Bounds on the charge gap of divinyl ketone in the Pariser–Parr–Pople model

The molecule is C₅H₆O, with the SMILES C=CC(=O)C=C. Its six heavy atoms, numbered in that order, have one π orbital each, and the five bonds are 1–2–3–4, 5–6 and 3–5. The Hamiltonian is H = −t Σ hᵢⱼ + Σ εᵢnᵢ + U Σ nᵢ↑nᵢ↓ + Σ Vᵢⱼ(nᵢ − 1)(nⱼ − 1), where hᵢⱼ = Σσ (c†ᵢσ cⱼσ + h.c.) hops along a bond. Here t = 2.4 eV and U = 11.13 eV. The site energy εᵢ is −4 eV on oxygen 4, and 0 elsewhere. The geometry is idealized as flat, with bonds of 1.4 Å and 120° angles; 1–2–3–5 and 2–3–5–6 are trans. The last sum has each pair of atoms once. At r Å apart, Vᵢⱼ is the Mataga–Nishimoto form U/(1 + Ur/14.4) rounded to 0.01 eV, which at the shortest distances gives 5.35 eV at 1.40 Å, 3.87 eV at 2.425 Å and 3.52 eV at 2.80 Å.

E(N) is the lowest energy of this finite lattice model with N π electrons and any spin. We bound Δ = E(7) + E(5) − 2E(6), the model's ionization energy less its electron affinity.

Bounds are rounded outwards (lower ones down, upper ones up). Differences and percentages come from the printed numbers.

The Hückel levels are −5.7407, −3.0889, −2.4000, 0.4248, 2.4000 and 4.4048 eV, so six free electrons close a shell below a gap of 2.8248 eV. Atom by atom, the frontier orbitals are (0.50, 0.50, 0, 0, −0.50, −0.50) at −2.4000 eV and (0.55, −0.10, −0.54, 0.29, −0.10, 0.55) at 0.4248 eV. The interaction alone is least for occupations such as 111110, 111111 and 211111, with 5, 6 and 7 electrons.

energy | N = 5 | N = 6 | N = 7 | second difference
free electrons | −20.0592 | −22.4592 | −22.0344 | 2.8248
least interaction energy | 0 | 0 | 11.13 | 11.13
best determinant found (upper bounds) | −13.705 | −12.801 | −5.033 | 6.864
Lanczos vector (upper bounds) | −14.775 | −14.371 | −6.006 | 7.961

The Lanczos vectors have spins 1/2, 0 and 1/2. To prove Δ > 0, lower bounds on E(5) and E(7) must add up to more than 2×(−14.371) = −28.742 eV. For each N we minimize ⟨H⟩ over moments for which ⟨A†B⟩ is a positive semidefinite matrix and ⟨A†(Σnᵢ − N)⟩ = 0, averaging over the symmetry (1↔6, 2↔5), and verify the dual solution in interval arithmetic. For N = 5 and 7 every multiplet has a member with total Sᶻ = ½, so that is fixed too. Rung 0 draws A and B from 1, cᵢσ, nᵢ, nᵢ↑nᵢ↓, cᵢ↑cᵢ↓ and the spins Sᵢ, and each later rung adds a family, all together with adjoints, spin-rotated images and i ↔ j.

rung | added | most moments | seconds | E(5) ≥ | E(6) ≥ | E(7) ≥ | Δ ≥ | Δ ≤
0 | – | 123 | 0.4 | −19.511 | −20.558 | −11.098 | −1.867 | 20.335
1 | nᵢ↓cᵢ↑ on the 6 atoms | 173 | 0.4 | −16.756 | −15.542 | −7.447 | 4.539 | 10.303
2 | c†c and cc on all 15 pairs (the D, Q and G conditions) | 623 | 5.7 | −14.978 | −14.479 | −6.092 | 7.672 | 8.177
3 | Sᶻᵢcⱼ↑ + S⁻ᵢcⱼ↓ on the 5 bonds | 701 | 6.7 | −14.965 | −14.455 | −6.086 | 7.691 | 8.129
4 | nᵢcⱼ↑ on the 5 bonds | 834 | 8.1 | −14.900 | −14.426 | −6.068 | 7.774 | 8.071
5 | c†ⱼ↓cᵢ↑cᵢ↓ on the 5 bonds | 1002 | 9.8 | −14.844 | −14.401 | −6.047 | 7.851 | 8.021
6 | Sᶻᵢcₖ↑ + S⁻ᵢcₖ↓ on the 5 pairs i, k two bonds apart | 1219 | 15 | −14.822 | −14.394 | −6.037 | 7.883 | 8.007
7 | the spin-½ parts of c†cc, one factor per atom, on the 5 connected triples | 1846 | 47 | −14.792 | −14.378 | −6.016 | 7.934 | 7.975

Rung 1 is the first to prove Δ > 0. By the last, six electrons are favoured over both 5 and 7 for every chemical potential between −14.371 + 14.792 = 0.421 and −6.016 + 14.371 = 8.355 eV. From rung 1 on, the interaction provably widens the free gap of 2.8248 eV. Rung 2 shows that the determinants' 6.864 eV is too low. The last brackets on the three energies are 0.017, 0.007 and 0.010 eV wide, which makes that on Δ 0.041 eV wide, or 0.52% of the trial states' |Δ|.

Rung 7 gives these bounds when it is told less about the sector.

rung 7 with | E(5) ≥ | E(6) ≥ | E(7) ≥ | Δ ≥ | Δ ≤
no condition on Sᶻ | −14.812 | −14.378 | −6.046 | 7.884 | 7.975
only ⟨Σnᵢ⟩ = N | −14.817 | −14.379 | −6.051 | 7.874 | 7.977

These are some of the last rung's uncertified moments, with the symmetry-averaged trial states' in brackets.

moment | N = 5 | N = 6 | N = 7
⟨n₁⟩ | 0.732 (0.732) | 0.944 (0.944) | 1.083 (1.083)
⟨n₂⟩ | 0.887 (0.890) | 0.995 (0.995) | 1.053 (1.052)
⟨n₃⟩ | 0.737 (0.734) | 0.798 (0.797) | 0.991 (0.991)
⟨n₄⟩ | 1.024 (1.022) | 1.323 (1.324) | 1.738 (1.739)
Σ⟨nᵢ↑nᵢ↓⟩ | 0.536 (0.540) | 0.944 (0.946) | 1.618 (1.620)